Building the Kantorovich potential of three electrons on 7 sites of a Lieb lattice

A finite lattice model has three electrons, at most one per site. The sites are A (1,0), B (2,0), C (1,1), D (0,2), E (1,2), F (2,2), G (1,3):

    A B
    C
  D E F
    G

The Coulomb pair energy 120/r is rounded to w = 120, 85, 60, 54, 42, 40, 38 at squared distances r² = 1, 2, 4, 5, 8, 9, 10. The mean occupations are ρ = A 0.5, B 0.3, C 0.9, D 0.3, E 0.5, F 0.3, G 0.2. A plan is a mixture of configurations (lists of occupied sites) with these means, and V is the least mean repulsion of any plan. No quantum state with these occupations has less.

The pair energies are
    B   C  D   E   F   G
A 120 120 54  60  54  40
B      85 42  54  60  38
C         85 120  85  60
D            120  60  85
E                120 120
F                     85

Given any potential u on the sites, call a configuration's repulsion minus its sum of u its net energy. If c is the lowest of the 35 net energies, averaging gives V ≥ c + Σ u_i ρ_i. Start from the Hartree potential Σ_{j≠i} w_ij ρ_j, rounded: u = A 214, B 202, C 209, D 211, E 250, F 217, G 196. The lowest is ADF, with c = 168 − 214 − 211 − 217 = −474, so V ≥ −474 + 648.3 = 174.3.

If every lowest configuration has at most k electrons in a set S, but ρ(S) > k, raising u on S by δ gains δ(ρ(S) − k), until a fuller configuration ties. Each step scans many sets for an S with a large gain. It lists the configurations that are lowest, then one that ties with them soonest and its present net energy.
1. S = C has ρ = 0.9 but gets none from ADF. BCG has 1 there, at 183 − 202 − 209 − 196 = −424, so δ = 50. Now u = (214, 202, 259, 211, 250, 217, 196), c = −474, V ≥ 219.3.
2. S = ACE has ρ = 1.9 but gets 1 from ADF, BCG. BCE has 2 there, at 259 − 202 − 259 − 250 = −452, so δ = 22. Now u = (236, 202, 281, 211, 272, 217, 196), c = −496, V ≥ 239.1.
3. S = CF has ρ = 1.2 but gets 1 from ADF, BCE, BCG. CDF has 2 there, at 230 − 281 − 211 − 217 = −479, so δ = 17. Now u = (236, 202, 298, 211, 272, 234, 196), c = −513, V ≥ 242.5.
4. S = ACDE has ρ = 2.2 but gets at most 2 from ADF, BCE, BCG, CDF. ACE has 3 there, at 300 − 236 − 298 − 272 = −506, so δ = 7. Now u = (243, 202, 305, 218, 279, 234, 196), c = −527, V ≥ 243.9.
5. S = G has ρ = 0.2 but gets none from ACE, ADF, BCE, CDF. ACG has 1 there, at 220 − 243 − 305 − 196 = −524, so δ = 3. Now u = (243, 202, 305, 218, 279, 234, 199), c = −527, V ≥ 244.5.

The lowest configurations can now be mixed into ρ, and such a plan attains the bound:
probability | configuration | repulsion | sum of u
0.3 | BCE | 85 + 54 + 120 = 259 | 786
0.2 | ACE | 120 + 60 + 120 = 300 | 827
0.2 | ACG | 120 + 40 + 60 = 220 | 747
0.2 | CDF | 85 + 85 + 60 = 230 | 757
0.1 | ADF | 54 + 54 + 60 = 168 | 695
Hence V = 0.3·259 + 0.2·300 + 0.2·220 + 0.2·230 + 0.1·168 = 244.5, which is 79.51 below the mean field, Σ_{i<j} w_ij ρ_i ρ_j = 324.01. Relative to that 79.51, the gap was 88% initially, 32% after step 1, 2.5% after step 3 and 0.75% after step 4.

A state with this density exceeds V by its mean net energy above c. The next configurations are ACF (4 above), BCG (4 above), AEF (5 above), BCD (14 above), BCF (16 above) and CFG (19 above). So any state with this density, quantum or classical, whose repulsion is at most 244.9 has at least 90% of its probability on the five lowest ones.